Ising model on the breathing pyrochlore lattice, with J₁, J₂, J₄, J₄′ and h

The infinite breathing pyrochlore lattice has sites (0,0,0), (2,2,0), (2,0,2), (0,2,2), repeated with periods (5,5,0), (5,0,5) and (0,5,5), with metric R² = x² + y² + z². Each site has a spin σ = ±1, and H = Σ J σᵢσⱼ − Σ h σᵢ, counting each pair once, with couplings labelled by symmetry class.

class | R² | example | pairs per site
1 | 8 | (0,0,0) to (2,2,0) | 3/2
2 | 18 | (−3,−3,0) to (0,0,0) | 3/2
4 | 50 | (0,0,0) to (−5,5,0) | 3
4′ | 50 | (0,0,0) to (5,5,0) | 3

Bound the ground-state energy per site, E₀, for (J₁, J₂, J₄, J₄′, h) = (5, 1, 1, 1, 19), (3, −1, 1, 1, 8), (4, 1, −1, 1, 1), (3, 2, −2, 1, 7), (4, −1, 3, −3, 14) and (5, 1, −1, 2, 25).

With spatial averages M = ⟨σ⟩ and C = ⟨σᵢσⱼ⟩, the energy per site is E = (3/2)J₁C₁ + (3/2)J₂C₂ + 3J₄C₄ + 3J₄′C₄′ − hM. An inequality that holds in every state of a small cluster can be averaged over all the cluster's symmetry images. That makes it a linear constraint on these moments in any configuration, periodic or not. Below, a, b, c, … are the values on a cluster's sites, in order, and brackets give the classes of their pairs. Each step adds a constraint that the last optimum violates, and minimizes E again. The steps were picked from a wider search, with the final certificate known.

For (5, 1, 1, 1, 19), E = −19M + (15/2)C₁ + (3/2)C₂ + 3C₄ + 3C₄′. Term by term, E ≥ −34 at the moments (M, C₁, C₂, C₄, C₄′) = (1, −1, −1, −1, −1).
On the pair a (0,0,0), b (2,2,0) [in class 1], L₁ = ⟨(1−a)(1−b)⟩ = 1 − 2M + C₁ ≥ 0. It was −2 at the last optimum; now linear programming gives E ≥ −19 at (1, 1, −1, −1, −1).
On (0,0,0), (5,5,0) [in class 4′], L₂ = ⟨(1−a)(1−b)⟩ = 1 − 2M + C₄′ ≥ 0. It was −2; now E ≥ −15 at (0, −1, −1, −1, −1).
On the equilateral triangle a (0,0,0), b (−5,5,0), c (−5,0,5) [all pairs in class 4], ⟨(a+b+c)²⟩ = 3 + 6C₄ ≥ 1, as the sum is odd, so L₃ = 1 + 3C₄ ≥ 0. It was −2; now E ≥ −13 at (0, −1, −1, −1/3, −1).
On (0,0,0), (2,2,0), (2,0,2) [all pairs in class 1], (a+b+c)² ≥ 1 gives L₄ = 1 + 3C₁ ≥ 0. It was −2; now E ≥ −37/3 at (1/3, −1/3, −1, −1/3, −1/3).
On (−3,−3,0), (0,0,0) [in class 2], L₅ = ⟨(1−a)(1−b)⟩ = 1 − 2M + C₂ ≥ 0. It was −2/3; now E ≥ −34/3 at (1/3, −1/3, −1/3, −1/3, −1/3).
On the regular tetrahedron a (0,0,0), b (2,2,0), c (2,0,2), d (0,2,2) [all pairs in class 1], ⟨(a+b+c+d−1)²⟩ = 5 − 8M + 12C₁ ≥ 1, so L₆ = 1 − 2M + 3C₁ ≥ 0. It was −2/3; now E ≥ −21/2 at (1/2, 0, 0, −1/3, 0).
On (0,0,0), (−5,5,0) [in class 4], L₇ = ⟨(1−a)(1−b)⟩ = 1 − 2M + C₄ ≥ 0. It was −1/3; now E ≥ −29/3 at (1/3, −1/9, −1/3, −1/3, −1/3).
On the regular tetrahedron a (0,−3,−3), b (−3,0,−3), c (−3,−3,0), d (0,0,0) [all pairs in class 2], ⟨(a+b+c+d−1)²⟩ = 5 − 8M + 12C₂ ≥ 1, so L₈ = 1 − 2M + 3C₂ ≥ 0. It was −2/3; now E ≥ −19/2 at (1/2, 0, 0, 0, 0).
The certificate is E + 19/2 = (3/4)L₁ + 3L₂ + (9/4)L₆ + 3L₇ + (1/2)L₈, in which no term is negative. From above, a search of periodic cells suggests σ = −1 only at (2,5,−3), (0,0,0), (5,−3,2), (−3,2,5), with periods (10,0,0), (0,10,0), (0,0,10) (16-site cell). Per cell 12 of 24, 12 of 24, 24 of 48 and 24 of 48 pairs are antiparallel, which matches the optimum, so E₀ = −19/2.
Relative to the ordering energy (a uniformly random configuration’s energy minus this one’s), 19/2, the gap went 258%, 100%, 58%, 37%, 30%, 19%, 11%, 1.8%, 0, and dropping one constraint reopens it to 32% (L₂), 16% (L₆), 11% (L₇) or 1.8% (L₈). Dropping just L₁ costs nothing. For general couplings the multipliers are (3h − 3J₁ − 3J₂ − 18J₄ − 18J₄′)/4 on L₁, 3J₄′ on L₂, (3J₁ + J₂ + 6J₄ + 6J₄′ − h)/4 on L₆, 3J₄ on L₇ and J₂/2 on L₈. Varying J₄′ alone, the proof holds for 0 ≤ J₄′ ≤ 7/6.

For (3, −1, 1, 1, 8), E = −8M + (9/2)C₁ − (3/2)C₂ + 3C₄ + 3C₄′. With L₁ to L₈, E ≥ −7 at (0, −1/3, 1, −1/3, −1).
On (5,−5,0), (0,0,0), (5,0,5) [ab in class 4; ac, bc in 4′], (a+b+c)² ≥ 1 gives L₉ = 1 + C₄ + 2C₄′ ≥ 0. It was −4/3; now E ≥ −20/3 at (1/3, −1/9, 1, −1/3, −1/3).
On the regular tetrahedron a (0,0,0), b (−5,5,0), c (−5,0,5), d (0,5,5) [ab, ac, bc in 4; ad, bd, cd in 4′], ⟨(a+b+c+d−1)²⟩ = 5 − 8M + 6C₄ + 6C₄′ ≥ 1, so L₁₀ = 2 − 4M + 3C₄ + 3C₄′ ≥ 0. It was −4/3; now E ≥ −11/2 at (1/2, 0, 1, 0, 0).
The certificate is E + 11/2 = (3/8)L₂ + (3/2)L₆ + (3/8)L₇ + (7/8)L₁₀ + (3/2)(1 − C₂). Take σ = −1 only at (0,−3,−3), (−3,0,−3), (−3,−3,0), (0,0,0), with periods (10,0,0), (0,10,0), (0,0,10) (16-site cell). Per cell 12 of 24, 0 of 24, 24 of 48 and 24 of 48 pairs are antiparallel, which matches the optimum, so E₀ = −11/2.
Relative to the ordering energy, 11/2, the gap went 27%, 21%, 0, and dropping one constraint reopens it to 15% (L₆) or 21% (L₁₀). Dropping just L₂ or L₇ costs nothing. The simpler choice of σ = −1 only where y ≡ 0, 7 mod 10 (8-site cell) has moments (0, −1/3, 1, −1/3, −1/3), so the certificate's nonzero terms are L₂ = 2/3 and L₇ = 2/3, and it lies (3/8)·(2/3) + (3/8)·(2/3) = 1/2 above the lower bound.

For (4, 1, −1, 1, 1), E = −M + 6C₁ + (3/2)C₂ − 3C₄ + 3C₄′. With L₁ to L₁₀, E ≥ −17/2 at (0, −1/3, −1/3, 1, −1).
On (−3,−3,0), (0,0,0), (2,2,0) [bc in 1; ab in 2; ac in 4′], (a+b+c)² ≥ 1 gives L₁₁ = 1 + C₁ + C₂ + C₄′ ≥ 0. It was −2/3; now E ≥ −15/2 at (0, −1/3, 1/3, 1, −1).
On a (−5,2,−3), b (−5,5,0), c (0,0,0), d (0,2,2) [cd in 1; ab in 2; bc, da in 4], one of a = b, b = c, c ≠ d, d = a must fail. Their failure rates obey (1 − C₂)/2 + 2(1 − C₄)/2 + (1 + C₁)/2 ≥ 1, or L₁₂ = 2 + C₁ − C₂ − 2C₄ ≥ 0. It was −2/3; now E ≥ −13/2 at (1/5, −1/5, −1/5, 1, −3/5).
On a (−3,0,−3), b (−3,−3,0), c (0,0,0), d (2,2,0), e (−3,−5,2), f (2,0,2), g (0,2,2), add these lines, whose means follow the arrows:
  3cf + be + df + dg + fg → 7C₁
  ab → C₂
  −4ef → −4C₄
  af + bd → 2C₄′
  ad + ag + bg − 3ce → 0, in a further class 3, with R² = 38
Over 2⁷ states the least sum is −6, so L₁₃ = 6 + 7C₁ + C₂ − 4C₄ + 2C₄′ ≥ 0. It was −4/5; now E ≥ −6 at (0, 0, 0, 1, −1).
The certificate is E + 6 = (1/2)L₂ + (1/12)L₉ + (11/12)L₁₁ + (1/8)L₁₂ + (17/24)L₁₃. Take σ = −1 only at (−3,−3,0), (0,0,0), (−8,2,0), (−5,5,0), (2,0,2), (0,2,2), (7,5,2), (5,7,2), (0,−5,5), (2,−3,5), (−5,0,5), (−3,2,5), (0,−3,7), (−3,0,7), (5,2,7), (2,5,7), with periods (10,10,0), (10,0,10), (0,10,10) (32-site cell). Per cell 24 of 48, 24 of 48, 0 of 96 and 96 of 96 pairs are antiparallel, which matches the optimum, so E₀ = −6.
Relative to the ordering energy, 6, the gap went 42%, 25%, 8.3%, 0, and dropping one constraint reopens it to 8.3% (L₂), 3.6% (L₁₁) or 8.3% (L₁₃). Dropping just L₉ or L₁₂ costs nothing. As C₂ = −(1/2)L₉ + (3/2)L₁₁ + (1/4)L₁₂ − (1/4)L₁₃, any configuration within ε of E₀ has −6ε ≤ C₂ ≤ 2ε.

For (3, 2, −2, 1, 7), E = −7M + (9/2)C₁ + 3C₂ − 6C₄ + 3C₄′. With L₁ to L₁₃, E ≥ −145/14 at (2/7, −1/7, −1/7, 1, −3/7).
On (5,−5,0), (0,0,0), (2,0,2) [bc in 1; ac in 3; ab in 4], (b+c−a)² ≥ 1 gives 1 + C₁ − C₄ − C₃ ≥ 0. On a (5,2,−3), b (0,0,0), c (5,5,0), d (0,2,2) [bd in 1; ac in 2; ab, cd in 3; ad, bc in 4′], ⟨(a+b+c+d−1)²⟩ = 5 − 8M + 2C₁ + 2C₂ + 4C₄′ + 4C₃ ≥ 1, so 2 − 4M + C₁ + C₂ + 2C₄′ + 2C₃ ≥ 0. Adding these two with weights 2 and 1 cancels C₃ and leaves L₁₄ = 4 − 4M + 3C₁ + C₂ − 2C₄ + 2C₄′ ≥ 0. It was −4/7; now E ≥ −19/2 at (1/2, 0, 0, 1, 0).
On a (0,−3,−3), b (−3,0,−3), c (−3,−3,0), d (0,0,0), e (2,2,0), f (5,−3,2), g (2,0,2), k (0,2,2), add:
  −2(a + b + c + d + e + g + k) → −14M
  de + dg + dk + eg + ek + gk → 6C₁
  6ad + ab + ac + bc + bd + cd + fg → 12C₂
  −6af → −6C₄
  ak + bg + ce → 3C₄′
  ae + be + bk + cg + ck − 5df → 0, in class 3
Over 2⁸ states the least sum is −11, so L₁₅ = 11 − 14M + 6C₁ + 12C₂ − 6C₄ + 3C₄′ ≥ 0. It was −2; now E ≥ −353/38 at (1/19, 1/19, −3/19, 1, −17/19).
On a (0,0,0), b (0,2,2), c (−5,2,−3), d (−5,5,0) [ab in 1; cd in 2; bc, da in 4], one of a = b, b = c, c ≠ d, d = a must fail. Their failure rates obey (1 − C₁)/2 + 2(1 − C₄)/2 + (1 + C₂)/2 ≥ 1, or L₁₆ = 2 − C₁ + C₂ − 2C₄ ≥ 0. It was −4/19; now E ≥ −37/4 at (1/4, 0, 0, 1, −1/2).
The certificate is E + 37/4 = (21/16)L₁₄ + (1/8)L₁₅ + (3/16)L₁₆ + (9/4)(1 − C₄). Take σ = −1 only at (0,0,0), (−5,5,0), (2,0,2), (0,2,2), (7,5,2), (5,7,2), (0,−5,5), (−5,0,5), (0,−3,7), (−3,0,7), (5,2,7), (2,5,7), with periods (10,10,0), (10,0,10), (0,10,10) (32-site cell). Per cell 24 of 48, 24 of 48, 0 of 96 and 72 of 96 pairs are antiparallel, which matches the optimum, so E₀ = −37/4.
Relative to the ordering energy, 37/4, the gap went 12%, 2.7%, 0.43%, 0, and dropping one constraint reopens it to 3.3% (L₁₄), 2.7% (L₁₅) or 0.43% (L₁₆). The simpler choice of σ = −1 only at (0,7,−3), (2,2,0), (−3,7,0), (0,2,2), with periods (5,0,5), (5,10,−5), (−5,10,5) (16-site cell) has moments (1/2, 1/6, 1/6, 1, 0), so the certificate's nonzero terms are L₁₄ = 2/3 and L₁₅ = 1, and it lies (21/16)·(2/3) + (1/8)·1 = 1 above the lower bound.

For (4, −1, 3, −3, 14), E = −14M + 6C₁ − (3/2)C₂ + 9C₄ − 9C₄′. With L₁ to L₁₆, E ≥ −113/6 at (1/3, −1/9, 1, −1/3, 1).
On the sites of L₉, (a+b−c)² ≥ 1 gives L₁₇ = 1 + C₄ − 2C₄′ ≥ 0. It was −4/3; now E ≥ −13 at (1/2, 0, 1, 0, 1/2).
On the sites of L₁₁, (b+c−a)² ≥ 1 gives L₁₈ = 1 + C₁ − C₂ − C₄′ ≥ 0. It was −1/2; now E ≥ −49/4 at (1/2, 0, 1/2, 0, 1/2).
On the sites of L₁₀, ⟨(a+b+c−d−1)²⟩ = 5 − 4M + 6C₄ − 6C₄′ ≥ 1, so L₁₉ = 2 − 2M + 3C₄ − 3C₄′ ≥ 0. It was −1/2; now E ≥ −11 at (1/2, 0, 2/3, 0, 1/3).
On a (−5,0,−5), b (−3,2,−5), c (−3,0,−3), d (−5,−5,0), e (−3,−3,0), f (0,0,0), g (2,2,0), k (−3,−5,2), l (2,0,2), add:
  −2(a + b + d + g + k + l) → −12M
  ab + ac + bc + de + dk + ek + fg + fl + gl → 9C₁
  −(ce + cf + ef) → −3C₂
  ad + bg + kl → 3C₄
  −(af + be + ck + cl + df + eg) → −6C₄′
Over 2⁹ states the least sum is −9, so L₂₀ = 3 − 4M + 3C₁ − C₂ + C₄ − 2C₄′ ≥ 0. It was −1/3; now E ≥ −21/2 at (1/2, 0, 1/3, 0, 1/3).
The certificate is E + 21/2 = (1/2)L₆ + (3/2)L₇ + 2L₁₉ + (3/2)L₂₀. Take σ = −1 only at (−3,0,−3), (5,2,−3), (0,0,0), (−8,2,0), (5,5,0), (−3,7,0), (0,−3,7), (2,5,7), with periods (10,10,0), (10,0,10), (0,10,10) (32-site cell). Per cell 24 of 48, 16 of 48, 48 of 96 and 32 of 96 pairs are antiparallel, which matches the optimum, so E₀ = −21/2.
Relative to the ordering energy, 21/2, the gap went 79%, 24%, 17%, 4.8%, 0, and dropping one constraint reopens it to 3.2% (L₆), 2.4% (L₇), 13% (L₁₉) or 4.8% (L₂₀). For general couplings the multipliers are (12J₂ + 3h − 3J₁ − 18J₄ − 12J₄′)/4 on L₁, (3J₁ + 2J₂ + 6J₄ + 4J₄′ − h)/4 on L₆, (6J₄ + 6J₄′ − 3J₂)/2 on L₇, J₂ − J₄′ on L₁₉ and −3J₂/2 on L₂₀. Varying h alone, the proof holds for 14 ≤ h ≤ 16. Above 16 the structure is beaten by σ = +1 everywhere, with moments (1, 1, 1, 1, 1).

For (5, 1, −1, 2, 25), E = −25M + (15/2)C₁ + (3/2)C₂ − 3C₄ + 6C₄′. With L₁ to L₂₀, E ≥ −106/7 at (4/7, 1/7, 1/7, 1, 1/7).
On a (−5,0,−5), b (−3,2,−5), c (−3,0,−3), d (−5,2,−3), e (−5,−5,0), f (−3,−3,0), g (0,0,0), k (2,2,0), l (−3,−5,2), m (−5,−3,2), o (2,0,2), p (0,2,2), add:
  −2(k + o) − 4(a + d + e + m) − 6(b + l) − 8(c + f + g) → −56M
  2(ab + ac + bc + bd + cd + ef + el + fl + fm + gk + go + gp + ko + lm) + ad + em → 30C₁
  2(cf + cg + fg) → 6C₂
  −(dp + mp) − 2(ae + bk + dm + lo) → −10C₄
  2(bf + cl) + ag + eg → 6C₄′
Over 2¹² states the least sum is −32, so L₂₁ = 16 − 28M + 15C₁ + 3C₂ − 5C₄ + 3C₄′ ≥ 0. It was −2; now E ≥ −101/7 at (5/7, 3/7, 3/7, 1, 3/7).
On a cluster of 13 sites, optimized weights (not listed), checked on all 2¹³ states, give L₂₂ = 12 − 20M + 9C₁ + 3C₂ − 4C₄ + 2C₄′ ≥ 0. It was −2/7; now E ≥ −371/26 at (17/26, 4/13, 6/13, 12/13, 4/13).
The certificate is E + 371/26 = (21/13)L₁ + (62/13)L₂ + (15/52)L₁₂ + (1/26)L₂₁ + (29/52)L₂₂. Take σ = −1 only where x + y − z ≡ 4 mod 20 (8-site cell). Per cell 3 of 12, 3 of 12, 0 of 24 and 6 of 24 pairs are antiparallel, and the moments are (3/4, 1/2, 1/2, 1, 1/2), so −371/26 ≤ E₀ ≤ −57/4. The gap, (1/26)·(1/2) = 1/52, comes from L₂₁ = 1/2. The search did not close it.
Relative to the ordering energy, 57/4, the gap went 6.3%, 1.3%, 0.13%, and dropping one constraint widens it to 2.0% (L₁), 43% (L₂), 0.58% (L₁₂), 0.35% (L₂₁) or 1.3% (L₂₂). The simpler choice of σ = +1 everywhere has moments (1, 1, 1, 1, 1), so the certificate's nonzero terms are L₂₁ = 4 and L₂₂ = 2, and it lies (1/26)·4 + (29/52)·2 = 33/26 above the lower bound.

The searches whose results were kept took 3 s.